Bounds on the magnetization curve of the spin-3/2 Heisenberg antiferromagnet on the simplex-decorated diamond lattice, J = (1, 1/2)

Spins 3/2 sit on the infinite diamond lattice with every site replaced by a fully connected group of sites, one for each of its bonds. Its 3D cell has eight sites (A1 to A8), and A4(1,0,0) is A4 shifted by (1,0,0) cells. Each cell's 16 bonds form two symmetry classes:
class 1, J₁ = 1: A1–A2, A1–A6, A1–A8, A2–A6, A2–A8, A3–A4, A3–A5, A3–A7, A4–A5, A4–A7, A5–A7, A6–A8 (making tetrahedra)
class 2, J₂ = 1/2: A1–A3, A2–A4(1,0,0), A5–A8(0,0,1), A6–A7(0,1,0) (making dimers)
H = Σ J Sᵢ·Sⱼ − h Σ Sᶻᵢ counts each bond once, with ħ = 1. Bound the ground-state energy per site e at every h ≥ 0, and the field h* at which all spins become polarized.

Decimal bounds and ranges are rounded outwards (lower ends down, upper ends up). Gaps come from the rounded bounds.

Let c₁, c₂ be the mean of ⟨S·S⟩ over each class, and m that of ⟨Sᶻ⟩. Then e = (3/2)c₁ + (1/4)c₂ − hm. A piece with total spin T has Tᶻ ≤ T, so any rising line under its levels, plotted against T, is an operator inequality in Tᶻ. Averaged over the piece's symmetry copies, it holds for these means in any state. S₁, S₂, … are a piece's spins as listed, and a sum of spins shares its letter with its quantum number.

The bond A1–A2 has levels −15/4, −11/4, −3/4, 9/4 at T = 0, 1, 2, 3, so c₁ ≥ max[−15/4, 2m − 15/4, 4m − 19/4, 6m − 27/4].
The bond A1–A3 likewise gives c₂ ≥ max[−15/4, 2m − 15/4, 4m − 19/4, 6m − 27/4].
(a) On the tetrahedron {A1, A2, A6, A8}, T = S₁+S₂+S₃+S₄ gives S₁·S₂ + S₁·S₃ + S₁·S₄ + S₂·S₃ + S₂·S₄ + S₃·S₄ = (1/2)T(T+1) − 15/2. Its lowest level for each T is −15/2, −13/2, −9/2, −3/2, 5/2, 15/2, 27/2 at T = 0, 1, 2, 3, 4, 5, 6, and Tᶻ averages to 4m. So
  6c₁ ≥ max[−15/2, 4m − 15/2, 8m − 17/2, 12m − 21/2, 16m − 27/2, 20m − 35/2, 24m − 45/2].

Minimizing e under these, with c₁ ≤ 9/4, c₂ ≤ 9/4 and |m| ≤ 3/2, gives a broken line:
h | optimal c₁, c₂ | optimal m | e ≥
0 to 3/2 | −5/4, −15/4 | 0 | −45/16
3/2 to 5/2 | −13/12, −13/4 | 1/4 | −39/16 − (1/4)h
5/2 to 4 | −3/4, −11/4 | 1/2 | −29/16 − (1/2)h
4 to 5 | −1/4, −7/4 | 3/4 | −13/16 − (3/4)h
5 to 13/2 | 5/12, −3/4 | 1 | 7/16 − h
13/2 to 15/2 | 5/4, 3/4 | 5/4 | 33/16 − (5/4)h
above 15/2 | 9/4, 9/4 | 3/2 | 63/16 − (3/2)h
As e is concave in h, and its slope is at least −3/2, only the corners need proof, each by a positive combination of the inequalities. For example:
  h = 0: e = (1/4)c₂ + (3/2)c₁ ≥ −15/16 − 15/8 = −45/16
  h = 4: e = (1/4)(c₂ − 4m) + (3/2)(c₁ − 2m) ≥ −19/16 − 21/8 = −61/16
  h = 15/2: e = (1/4)(c₂ − 6m) + (3/2)(c₁ − 4m) ≥ −27/16 − 45/8 = −117/16

Trial states give upper bounds. In the cone state the spins have azimuth 0° at A1, 0° at A2, 180° at A3, 180° at A4, 0° at A5, 180° at A6, 0° at A7, 180° at A8 in every cell, and one polar angle θ. So e ≤ −(27/16) sin²θ + (63/16) cos²θ − (3/2)h cos θ, which is least at cos θ = (2/15)h, up to 1.
State 1 has each class-1 tetrahedron at its lowest level with T = Tᶻ = 0: c₁ = −5/4, c₂ = 0 and m = 0, so e ≤ −15/8.
State 2 has each class-1 tetrahedron at its lowest level with T = Tᶻ = 1, shared equally by its sites: c₁ = −13/12, c₂ = 1/16 and m = 1/4, so e ≤ −103/64 − (1/4)h.
State 3 has all spins up: c₁ = 9/4, c₂ = 9/4 and m = 3/2, so e ≤ 63/16 − (3/2)h.

The pieces are added one at a time below. Gaps are relative to 1.875, the size of the trial energy at h = 0. The last column is what the inequalities allow once e is at most the trial energy, before that is rounded.
h | e ≥ from bonds | with (a) | e ≤ | gap | m over its saturated value
0 | −6.563 | −2.813 | −1.875 (state 1) | 50% | ≤ 0.32
2 | −6.563 | −2.938 | −2.109 (state 2) | 44% | ≤ 0.55
4 | −6.813 | −3.813 | −3.287 (cone) | 28% | 0.12 to 0.74
6 | −7.813 | −5.563 | −5.287 (cone) | 15% | 0.49 to 0.90

Above h = 15/2 the lower bound equals the polarized state's energy, so h* ≤ 15/2 = 7.5. The cone is lower than that state up to h = 15/2. So h* = 15/2 exactly.